Boundary terms in a cluster bound for the two-orbital Kanamori model on the two-leg ladder with flux π at n = 2

Spin-½ electrons move on an infinite one-dimensional lattice with sites A and B in each cell. Each site i also has a second orbital, labelled i′. Each cell's bonds, with the far end's cell offset in brackets, are of two types:
  α: A–A(1), with t = 1, t′ = 1; B–B(1), with t = −1, t′ = −1
  β (rungs): A–B, with t = 1, t′ = 1
Each site has three bonds.

  H = Σ_bonds [−t T_ij − t′ T_i′j′] + Σ_sites [(U/2) q_i² + (U₂/2) q_i′² + U′ q_i q_i′ − J_H(2 S_i·S_i′ + (1/2) q_i q_i′ − P_ii′)],

with T_ij = Σ_σ (c†_iσ c_jσ + h.c.), q_i = n_i − 1, S_i the spin at i and P_ij = c†_i↑ c†_i↓ c_j↓ c_j↑ + h.c. Here U = 8, U₂ = 8, U′ = 4 and J_H = 2. There are n = 2 electrons per site, or 4 per cell, and e is the ground-state energy per site.

Take the cluster A0 B0 A1, with sites numbered 1 to 3 in that order. Sites are named by position, so B1 is site B of cell 1. Which equalities between the means of equivalent operators raise its lower bound on e most, starting from equal weights?

Bounds are rounded outwards (lower ones down, upper ones up). Gaps and percentages come from the printed numbers.

Averaging a ground state over the lattice's symmetries keeps its energy and gives equivalent terms equal means. All sites are equivalent. Symmetries may change signs of c, so within a type a hopping on a bond of opposite t counts with a minus sign. So if a cluster operator h has the same total coefficient, for each type of term, as one cell of H, then 2e = ⟨h⟩, which is at least the lowest level λ of h over all sectors of particle number and Sᶻ. Particle–hole symmetry makes a chemical potential unnecessary. A cluster's means refer to the lowest state of h, or to a mixture if there are several. The cluster has the bonds α 13, β 12. Equal weights give
  h = −2(T_13 + T_1′3′) − (T_12 + T_1′2′) + (8/3)(q_1² + q_1′² + q_2² + q_2′² + q_3² + q_3′²) + 2(q_1 q_1′ + q_2 q_2′ + q_3 q_3′) − (8/3)(S_1·S_1′ + S_2·S_2′ + S_3·S_3′) + (4/3)(P_11′ + P_22′ + P_33′),
and e ≥ −2.9064. The largest sector has 400 states. Some of the means that should agree are (uncertified)
  q_1² 0.222, q_2² 0.030, q_3² 0.207;
  q_1′² 0.222, q_2′² 0.030, q_3′² 0.207;
  q_1 q_1′ −0.030, q_2 q_2′ −0.001, q_3 q_3′ −0.030;
  S_1·S_1′ 0.122, S_2·S_2′ 0.235, S_3·S_3′ 0.130;
  P_11′ −0.019, P_22′ −0.001, P_33′ −0.018.

Upper bounds come from trial states. Uncorrelated sites, filled at random so as to minimize just the on-site terms, have energy −1. A Hartree–Fock state in a doubled cell (local spins up to 0.47 per orbital, hardly any net spin) gives e ≤ −1.5960. Matrix-product states of bond dimension 16, 40 and 100 give e ≤ −1.5799, −1.6431 and −1.6742. A gap is the distance from a lower bound to −1.6742, relative to the energy −1 + 1.6742 = 0.6742 gained over the uncorrelated sites.

If operators F and G are equivalent in the lattice, a multiple of F − G may be added to h, and the best one forces ⟨F⟩ = ⟨G⟩. The sign changes can also make a mean vanish. Such operators are left out here, although forcing them to zero may gain more than any of these relations. We write X_ij = Σ_σ (c†_iσ c_jσ + h.c.)(n_i,−σ − ½) and S_ij = ½ c†_i σ c_j + h.c. (σ being the Pauli matrices). For the five types of operator whose means disagree most, among simple ones on up to three orbitals, imposing just the most violated relation gives
  q_1′² − q_2′², with mean 0.192: e ≥ −2.7072;
  q_1² − q_2², with mean 0.192: e ≥ −2.7072;
  X_23 + X_32, with mean 0.129: e ≥ −2.8313;
  X_2′3′ + X_3′2′, with mean 0.129: e ≥ −2.8313;
  S_2·S_2′ − S_1·S_1′, with mean 0.113: e ≥ −2.7703.
Each step below makes such trials and keeps the best, reoptimizing all coefficients. An arrow is a translation, and ~ another symmetry.
step | F | G | their sites | ⟨F⟩, ⟨G⟩ before | both after | lower bound | its rise as a share of the starting gap
1 | q_1′² | q_2′² | A0 ~ B0 | 0.222, 0.030 | 0.155 | −2.7072 | 16%
2 | X_2′3′ | −X_3′2′ | B0 A1 ~ A1 B0 | 0.106, 0.012 | 0.048 | −2.6756 | 2.6%
3 | P_11′ | P_22′ | A0 ~ B0 | −0.010, −0.121 | −0.011 | −2.6524 | 1.9%
4 | q_1² | q_2² | A0 ~ B0 | 0.212, 0.041 | 0.174 | −2.5757 | 6.2%
5 | q_2² q_2′² | q_3² q_3′² | B0 ~ A1 | 0.130, 0.034 | 0.059 | −2.4685 | 8.7%
6 | −S_3′·S_23 | S_2′·S_23 | A1 B0 ~ B0 A1 | −0.003, −0.060 | −0.036 | −2.4488 | 1.6%
7 | −S_3·S_2′3′ | S_2·S_2′3′ | A1 B0 ~ B0 A1 | 0.001, −0.054 | −0.025 | −2.4301 | 1.5%
8 | q_1 q_1′ | q_2 q_2′ | A0 ~ B0 | −0.015, −0.037 | −0.017 | −2.4195 | 0.9%
9 | S_2·S_2′ | S_3·S_3′ | B0 ~ A1 | 0.184, 0.157 | 0.168 | −2.4087 | 0.9%
10 | X_23 | −X_32 | B0 A1 ~ A1 B0 | 0.090, 0.027 | 0.046 | −2.3966 | 1.0%
11 | q_2 T_2′3′ | −q_3 T_2′3′ | B0 A1 ~ A1 B0 | 0.014, −0.003 | 0.002 | −2.3955 | 0.1%
12 | X_22′ | X_11′ | B0 ~ A0 | 0.078, 0.001 | −0.0002 | −2.3955 | 0%

Steps 2, 5, 6, 7, 10, 11 and 12 bring in operators that h did not contain. Rounded to three decimals, which removes step 12, the final certificate adds to h
  2.23(q_1′² − q_2′²) + 0.808(X_2′3′ + X_3′2′) + 1.386(P_11′ − P_22′) + 2.238(q_1² − q_2²) − 0.026(q_2² q_2′² − q_3² q_3′²) + 0.841(−S_3′·S_23 − S_2′·S_23) + 0.835(−S_3·S_2′3′ − S_2·S_2′3′) + 1.824(q_1 q_1′ − q_2 q_2′) + 1.88(S_2·S_2′ − S_3·S_3′) + 0.786(X_23 + X_32) + 0.258(q_2 T_2′3′ + q_3 T_2′3′).
With 0, 1, 2, … electrons the lowest levels are about 22.00, 12.23, 4.31, −0.58, −4.791, −4.791, −4.791, −4.791, −4.791, −0.58, 4.31, 12.23, 22.00. The proved minimum gives e ≥ −4.7913/2 ≥ −2.3957. A separate certificate, not shown, has less rounded coefficients, and its own minimum over all particle numbers gives −2.3955.

Optimizing the weights of H's terms imposes 10 relations and gives −2.4353. Whole families (on any orbitals, primed or not), with Y_ij = Σ_σ (c†_iσ c_jσ + h.c.)(n_i,−σ − n_j,−σ)² and R_kij = c†_k↑ c†_k↓ (c_i↓ c_j↑ + c_j↓ c_i↑) + h.c., add to that:
family | more relations | lower bound | share of that gap closed
+ X_ij | 8 | −2.4031 | 4.2%
+ S_k·S_ij | 10 | −2.4196 | 2.1%
+ q_k² S_i·S_j | 18 | −2.4263 | 1.2%
+ q_k² T_ij | 8 | −2.4348 | 0.1%
+ the families on up to two orbitals together | 26 | −2.4019 | 4.4%
+ the families on up to three orbitals together | 82 | −2.3927 | 5.6%
The single families' largest mismatches at the optimized weights are X_23 0.117 against −X_32 0.042; −S_3·S_2′3′ −0.020 against S_2·S_2′3′ −0.058; q_2² S_1·S_2′ −0.004 against q_1² S_1′·S_2 −0.007; q_1² T_1′2′ 0.082 against q_2² T_1′2′ 0.073.
The families q_i² q_j², R_kij, T_ij, q_i q_j, S_i·S_j, P_ij, Y_ij and q_k T_ij, with 38 relations in all, gain next to nothing alone and have no row. The last row took 6 s from a warm start, and the twelve chosen relations reach 99.5% of its gain over their starting point.

The gap 0.7185 of the best bound splits among the terms of H by the difference of their uncertified means (each T as on the first bond of its type):
term | coefficient per site | mean in the bound | in the best trial state | part of the gap
q_i² | 4 | 0.14149 | 0.06828 | −0.2928
q_i′² | 4 | 0.14149 | 0.06828 | −0.2928
q_i q_i′ | 3 | −0.01662 | −0.00301 | 0.0408
S_i·S_i′ | −4 | 0.16969 | 0.21404 | −0.1774
P_ii′ | 2 | −0.01086 | −0.00185 | 0.0180
T_ij on α bonds | −1 | 1.18870 | 0.42575 | 0.7630
T_i′j′ on α bonds | −1 | 1.18871 | 0.42581 | 0.7629
T_ij on β bonds | −0.5 | 0.39683 | 0.50002 | −0.0516
T_i′j′ on β bonds | −0.5 | 0.39680 | 0.50004 | −0.0516

Result: −2.3927 ≤ e ≤ −1.6742, a gap of 107%. The lower bound comes from adding the families on up to three orbitals together, by a separate certificate that is not shown. The best mean-field energy found, −1.5960, is too high by 0.0782 to 0.7967.